Forces and potentials from energy bounds for ¹Σ⁺ and ³Σ⁺ in LiHeH₂⁵⁺ (line, R = 2.5 bohr)

Two electrons move in the continuum around fixed nuclei: He, H(1), Li and H(2) lie on a line in that order, with spacing R, where R = 2.5. In atomic units Ĥ = h₁ + h₂ + 1/r₁₂, with h = −∇²/2 − 2/r_He − 1/r_H(1) − 3/r_Li − 1/r_H(2). Energies omit the nuclear repulsion, 2/2.5 + 2·3/2.5 + 1/5 + 6/5 + 2/7.5 ≈ 4.867. The point group is C∞v, of whose rotations about the z axis only multiples of 45° are used to sort the states. In each of the sectors ¹Σ⁺ (totally symmetric) and ³Σ⁺, the levels are E₀ ≤ E₁ ≤ …, with each multiplet counted once. What does an enclosure of E₀ prove about the exact state?

Bounds are rounded outwards (lower ones and ρ down, upper ones up), and the factor 2λ + 2c − s is rounded up. Relative widths come from the printed numbers.

Certified lower bounds on the levels of h include −5.702 (1σ), −3.156 (2σ), −2.684 (3σ) and −2.377 (4σ). Their sums bound the levels of Ĥ, as the repulsion is positive. Bazley's projection, 1/r₁₂ ≥ (Q r₁₂ Q)⁻¹ with Q spanned by the pairs of 31 orbitals, restores part of it:

sector | some low configurations without repulsion | Bazley's E₀ ≥ | Bazley's E₁ ≥
¹Σ⁺ | (1σ)² −11.404, 1σ 2σ −8.858, 1σ 3σ −8.386 | −9.835 | −8.653
³Σ⁺ | 1σ 2σ −8.858, 1σ 3σ −8.386, 1σ 4σ −8.079 | −8.653 | −7.925

A normalized ψ of K correlated Gaussians has λ = ⟨Ĥ⟩ and r = (Ĥ − λ)ψ. Even with half its kinetic energy, h is certified to stay above −12.9. So with T the electrons' kinetic energy and any s > 0, Ĥ + c ≥ (T + s)/2 for c = 25.8 + s/2. Given ρ ≤ E₁ and μ ≥ ⟨r|(Ĥ + c)⁻¹|r⟩, the weighted Temple inequality bounds λ − E₀ by ε = μ(ρ + c)/(ρ − λ). Where Bazley's bound on E₀ is closer, ε is the distance to that. The part χ of ψ orthogonal to the exact state lies above ρ and has ⟨χ|Ĥ − E₀|χ⟩ ≤ ε, so ‖χ‖² ≤ b = ε/(ρ − λ) and ⟨χ|T|χ⟩ ≤ τ = 2ε + (2λ + 2c − s)b. By hydrogen's inequality ⟨χ|1/r|χ⟩ ≤ ‖χ‖‖∇χ‖, its 1/r₁₂ is at most √(bτ), and its Σ1/r over both electrons twice that. For an operator A ≥ 0, √⟨A⟩ obeys the triangle inequality, so the exact mean lies between the two values (√⟨ψ|A|ψ⟩ ± √⟨χ|A|χ⟩)², once the larger is divided by 1 − b. Each step is rounded outwards, with μ covering the rounding of λ, and each ± has one more unit in its last digit for the rounding of the root before it.

¹Σ⁺ has ρ = −8.653, s = 5 and c = 28.3. Some smaller bases give:

K | λ | μ | ε | b | τ | √(T in ψ) ± √τ | exact T
16 | −9.6807 | 0.00218 | 0.0417 | 0.0406 | 1.40 | 2.70 ± 1.20 | [2, 16]
32 | −9.68182 | 0.000318 | 0.00608 | 0.00591 | 0.203 | 2.696 ± 0.452 | [5.0, 10.0]
64 | −9.681953 | 2.76×10⁻⁵ | 0.000527 | 0.000513 | 0.0176 | 2.696 ± 0.134 | [6.5, 8.1]

At K = 128 (6.8 s), λ = −9.6819632 and μ = 2.14×10⁻⁶. Rounding up, ε = 0.0000409, b = 0.0000409/1.0289632 = 3.98×10⁻⁵, τ = 2·0.0000409 + 32.24·3.98×10⁻⁵ = 0.00137 and √(bτ) = 0.000234.

A | mean in ψ | its root ± √(bound in χ) | exact mean | relative width
T | 7.27076 | 2.6964 ± 0.0372 | [7.07, 7.48] | 5.6%
1/r₁₂ | 1.56553 | 1.2512 ± 0.0154 | [1.527, 1.605] | 5.0%
Σ1/r_He | 0.40088 | 0.6332 ± 0.0218 | [0.373, 0.430] | 14%
Σ1/r_H(1) | 0.80435 | 0.8969 ± 0.0218 | [0.765, 0.845] | 9.9%
Σ1/r_Li | 5.37123 | 2.3176 ± 0.0218 | [5.27, 5.48] | 3.9%
Σ1/r_H(2) | 0.79847 | 0.8936 ± 0.0218 | [0.760, 0.838] | 9.8%

³Σ⁺ has ρ = −7.925, s = 10 and c = 30.8. Some smaller bases give:

K | λ | μ | ε | b | τ | √(T in ψ) ± √τ | exact T
32 | −8.6466 | 0.000848 | 0.0064 | 0.00887 | 0.318 | 2.539 ± 0.565 | [3.8, 9.8]
64 | −8.64705 | 7.97×10⁻⁵ | 0.00253 | 0.00351 | 0.126 | 2.539 ± 0.356 | [4.7, 8.5]
128 | −8.647092 | 5.52×10⁻⁶ | 0.000175 | 0.000243 | 0.00869 | 2.5391 ± 0.0934 | [5.98, 6.94]

At K = 256 (24 s), λ = −8.6470944 and μ = 7.94×10⁻⁷. Rounding up, ε = 0.0000252, b = 0.0000252/0.7220944 = 3.49×10⁻⁵, τ = 2·0.0000252 + 34.31·3.49×10⁻⁵ = 0.00125 and √(bτ) = 0.000209.

A | mean in ψ | its root ± √(bound in χ) | exact mean | relative width
T | 6.44680 | 2.5391 ± 0.0355 | [6.26, 6.63] | 5.7%
1/r₁₂ | 0.20514 | 0.4529 ± 0.0146 | [0.192, 0.219] | 13%
Σ1/r_He | 2.16275 | 1.4706 ± 0.0206 | [2.10, 2.23] | 6.0%
Σ1/r_H(1) | 0.82458 | 0.9081 ± 0.0206 | [0.787, 0.863] | 9.2%
Σ1/r_Li | 3.20457 | 1.7901 ± 0.0206 | [3.13, 3.28] | 4.7%
Σ1/r_H(2) | 0.53524 | 0.7316 ± 0.0206 | [0.505, 0.566] | 11%

The total energy E is E₀ ∈ [λ − ε, λ] plus the centres' own [4.8666, 4.8667]. The virial theorem gives the force on a uniform stretch, −R dE/dR = E + ⟨T⟩:

state | E | E + ⟨T⟩ | dE/dR | the frame tends to
¹Σ⁺ | [−4.8155, −4.8152] | [2.2545, 2.6648] | [−1.07, −0.90] | expand
³Σ⁺ | [−3.7806, −3.7803] | [2.4794, 2.8497] | [−1.14, −0.99] | expand

The exact means are ordered (with overlapping ones in braces) as follows.
T: ³Σ⁺ < ¹Σ⁺
1/r₁₂: ³Σ⁺ < ¹Σ⁺
Σ1/r_He: ¹Σ⁺ < ³Σ⁺
Σ1/r_H(1): {¹Σ⁺, ³Σ⁺}
Σ1/r_Li: ³Σ⁺ < ¹Σ⁺
Σ1/r_H(2): ³Σ⁺ < ¹Σ⁺